17 + 3 unequal charges on the sphere S² with the long-range repulsion −r

20 classical particles lie on the unit sphere in ℝ³: 17 of kind A with charge q = 1 and 3 of kind B with charge q = 10. A pair at chord distance r has the energy qq′ times −r. Enclose the lowest total energy E₀.

Bounds are rounded outwards (lower ones down, upper ones up). Unless stated otherwise, gaps come from the printed bounds, and shares of the gap are rounded so that they add up.

With t = x·y = 1 − r²/2, two unit charges have f(t) = −(2 − 2t)^(1/2). The zonal polynomials of S² are P₁ = t, P₂ = (3t² − 1)/2, P₃ = (5t³ − 3t)/2, P₄ = (35t⁴ − 30t² + 3)/8, … By the addition theorem, Σ_ij z_i z_j P_k(t_ij) ≥ 0 for any weights z.

First take z = q. Then any h = Σ c_k P_k ≤ f with c₁, c₂, … ≥ 0 gives E₀ ≥ [2209c₀ − 317h(1)]/2, as Σq = 47 and Σq² = 317. That is the Delsarte–Yudin problem for M = 2209/317 ≈ 6.968 equal particles. If their low multipoles vanished, a particle's partners would have Σ t^j = M⟨t^j⟩ − 1, with the uniform average ⟨t^j⟩, that is −1, 1.3228, −1, 0.3937, … The best h of degree m touches f at the nodes t of their Gauss or Radau rule, with weights w, and proves 158.5 Σ w f. The table uses the unrounded t and w.
m | t (w) | f(t) | lower bound
1 | −0.168 (5.97) | −1.528 | −1445.6
2 | −1 (1.3), 0.065 (4.67) | −2.000, −1.367 | −1424.3
3 | −0.808 (1.91), 0.135 (4.06) | −1.902, −1.316 | −1422.3

A single h touches f at the same t for all pairs, whatever their charges. Instead give pairs of the kinds a and b their own h_ab = c_ab + Σ G_k[a, b] P_k ≤ f. If the matrices G_k are positive semidefinite, each multipole term T_k = ½ Σ_ij q_i q_j G_k[a_i, a_j] P_k(t_ij) is nonnegative, and E is a constant plus Σ_pairs qq′(f − h_ab) + Σ T_k. A certificate of degree 4, checked in interval arithmetic, is
h_AA = −1.34251 + 0.789 P₁ + 0.1705 P₂ + 0.0684 P₃ + 0.0294 P₄
h_AB = −1.36056 + 0.732 P₁ + 0.1061 P₂ + 0.0116 P₃ − 0.0039 P₄
h_BB = −1.38551 + 0.6792 P₁ + 0.0661 P₂ + 0.002 P₃ + 0.0006 P₄
The G_k pass an exact positivity test, with determinants 6.5×10⁻⁵, 1.3×10⁻⁵, 2.2×10⁻⁶, 2.4×10⁻⁶. The constant is qq′c_ab for each pair, less ½q² Σ_k G_k[a, a] for each particle:
E₀ ≥ 136 × (−1.34251) + 510 × (−1.36056) + 300 × (−1.38551) − 8.5 × 1.0573 − 150 × 0.7479 = −1413.29201.

Semidefinite programs give the best certificates. The middle columns are the dual optimum's nearest shell with at least 0.05 partners, as t (partners), and are uncertified.
degree | A around A | A around B | B around B | lower bound | seconds
1 | 0.119 (16) | −0.109 (17) | −0.396 (2) | −1441.3 | 0.08
2 | 0.499 (12.92) | 0.102 (12.99) | −0.355 (2) | −1418.90 | 0.1
4 | 0.745 (8.75) | 0.167 (10.82) | −0.323 (1.97) | −1413.20 | 0.2
5 | 0.803 (7.41) | 0.195 (8.8) | −0.281 (1.99) | −1412.240 | 0.3
7 | 0.854 (5.48) | 0.216 (7.56) | −0.261 (2) | −1411.766 | 0.3
12 | 0.881 (4.12) | 0.235 (6.45) | −0.247 (2) | −1411.622 | 0.6
20 | 0.881 (4.11) | 0.235 (6.44) | −0.247 (2) | −1411.622 | 1.2

The best of 800 numerical descents (point group Cs) has its nearest pairs in these ranges (up to four in a row).
pairs | t (partners) | energy of all such pairs
A around A | 0.92 to 0.42 (8.59), 0.34 to 0.31 (0.59), 0.25 to −0.08 (3.41), −0.26 to −0.38 (1.88) | −148.0376
A around B | 0.36 to 0.24 (6.33), 0.01 (0.67), −0.1 (0.67), −0.18 to −0.25 (2.67) | −779.1506
B around B | −0.3 (2) | −484.2515
So −1411.622 ≤ E₀ ≤ −1411.439. Relative to the correlation energy (the 150.1 saved over random positions), the gap is 7.2% with a single h of degree 3, and with matrices 20% at degree 1, 5.0% at 2, 1.2% at 4, 0.53% at 5, 0.22% at 7, 0.12% at 12 and 0.12% at 20.

From unrounded values, the last gap comes from f − h on AB pairs (23%), f − h on AA pairs (15%), f − h on BB pairs (14%), T₅ (14%) and other terms, each no larger (34% in all). In the degree-20 certificate, the top eigenvectors of G₁, G₂, …, times the charges, weight a B 9.23, 5.92, 1.36, −1.76, −1.87, −0.41 times as much as an A, against the charge ratio 10.